Certified correlations of a spin-½ Heisenberg strip with three sites, one triangle and one hexagon per cell

Each cell n ∈ ℤ has spins aₙ, bₙ and cₙ of length ½ (ħ = 1), and

H = Σₙ [aₙ·bₙ + aₙ·cₙ + aₙ·bₙ₊₁ + 1.5 (bₙ·cₙ + cₙ·aₙ₊₂)].

Bound the mean of O = cₙ·aₙ₊₂, averaged over n, in every ground state, and then other correlations.

Bounds, including those on probabilities, are rounded outwards (lower ones down, upper ones up). Widths and probabilities come from the printed bounds.

The spectrum of O runs from −0.75 to 0.25. A matrix-product state of bond dimension χ = 48 has energy at most U = −1.8452 per cell. A ground state of H is a trial state for H + tΣₙO, so if that operator's energy is at least L(t), then t⟨O⟩ ≥ L(t) − U.

For t = −1, that operator is the sum of the translates of

K = 0.4 a₁·b₁ + 0.6 a₂·b₂ + 0.7 a₁·c₁ + 0.3 a₂·c₂ + a₁·b₂ + 0.6 b₁·c₁ + 0.9 b₂·c₂ + 0.5 c₁·a₃.

The sectors of K begin at −1.612 for total spin ½, −1.606 for 3/2, −0.592 for 5/2 and 1.25 for 7/2. So ⟨O⟩ ≤ (−1.612 + 1.8452)/(−1) ≤ −0.233.

Averaged over translations, any state's density matrix on the consecutive sites b₁, c₁, a₂, b₂, c₂, a₃, b₃, c₃, a₄, b₄, c₄ (written b₁…c₄) has equal marginals on its first and last eight spins. Minimizing the energy over all such matrices, at round values of t picked with hindsight from the optimization below, gives:

t | L(t) | ⟨O⟩
−2 | −1.470 | ≤ −0.187
−1 | −1.529 | ≤ −0.316
−0.5 | −1.722 | ≤ −0.246
1 | −2.491 | ≥ −0.646
2 | −3.102 | ≥ −0.629
5 | −5.145 | ≥ −0.660

With t optimized for each side, and shown rounded, the interval closes as follows. Each row rests on separate certificates, which are not printed. At infinite t, H drops out, which leaves a bound on O alone, such as an end of its spectrum. Widths are fractions of the operator's spectral range.

best cluster tried of each length, by L(0) | L(0) | best t (lower, upper) | ⟨O⟩ | width | time
c₁…b₃ | −3.00001 | ∞, −1.5 | −0.75 to 0.020 | 77% | 0.04 s
a₁…a₃ | −2.196 | ∞, −1.27 | −0.75 to −0.280 | 47% | 0.06 s
c₁…a₄ | −2.185 | ∞, −1.288 | −0.75 to −0.286 | 46% | 0.09 s
c₁…b₄ | −2.051 | 2.43, −1.26 | −0.642 to −0.291 | 35% | 0.2 s
b₁…b₄ | −2.033 | 2.3, −1.217 | −0.639 to −0.297 | 34% | 0.4 s
b₁…c₄ | −1.953 | 1.8, −1.026 | −0.628 to −0.316 | 31% | 2 s

Without any U, b₁…c₄ allows −0.75 to 0.25; with U = −1.002 (χ = 1), −0.75 to 0.224; with U = −1.38 (χ = 2), −0.740 to 0.024; with U = −1.598 (χ = 4), −0.710 to −0.114; with U = −1.761 (χ = 8), −0.666 to −0.239.

The same method bounds other means. The last two columns, from the density matrix that gives L(0) and from the trial state, are uncertified.

operator | spectral range | proved on b₁…c₄ | width | at L(0) | trial state
aₙ·bₙ | 1 | −0.337 to 0.184 | 52% | −0.084 | −0.143
aₙ·cₙ | 1 | −0.326 to 0.144 | 47% | −0.064 | −0.004
aₙ·bₙ₊₁ | 1 | −0.547 to −0.163 | 38% | −0.395 | −0.327
bₙ·cₙ | 1 | −0.598 to −0.264 | 33% | −0.449 | −0.429
cₙ·aₙ₊₂ | 1 | −0.628 to −0.316 | 31% | −0.491 | −0.486
cₙ·aₙ₊₁ | 1 | −0.219 to 0.170 | 39% | −0.022 | −0.049
bₙ·aₙ₊₁ | 1 | −0.270 to 0.142 | 41% | −0.004 | 0.020
cₙ·bₙ₊₁ | 1 | −0.165 to 0.194 | 36% | 0.016 | −0.012
aₙ·aₙ₊₁ | 1 | −0.235 to 0.165 | 40% | 0.028 | 0.058

These averages over n have consequences. The spins bₙ and cₙ are entangled for at least some n, as −0.264 < −0.25, the limit for separable states, and form a singlet with mean probability 51.4 to 84.8%. The spins cₙ and aₙ₊₂ are entangled for at least some n, as −0.316 < −0.25, and form a singlet with mean probability 56.6 to 87.8%. The signs of ⟨aₙ·bₙ⟩, ⟨aₙ·cₙ⟩, ⟨cₙ·aₙ₊₁⟩, ⟨bₙ·aₙ₊₁⟩, ⟨cₙ·bₙ₊₁⟩ and ⟨aₙ·aₙ₊₁⟩ stay open.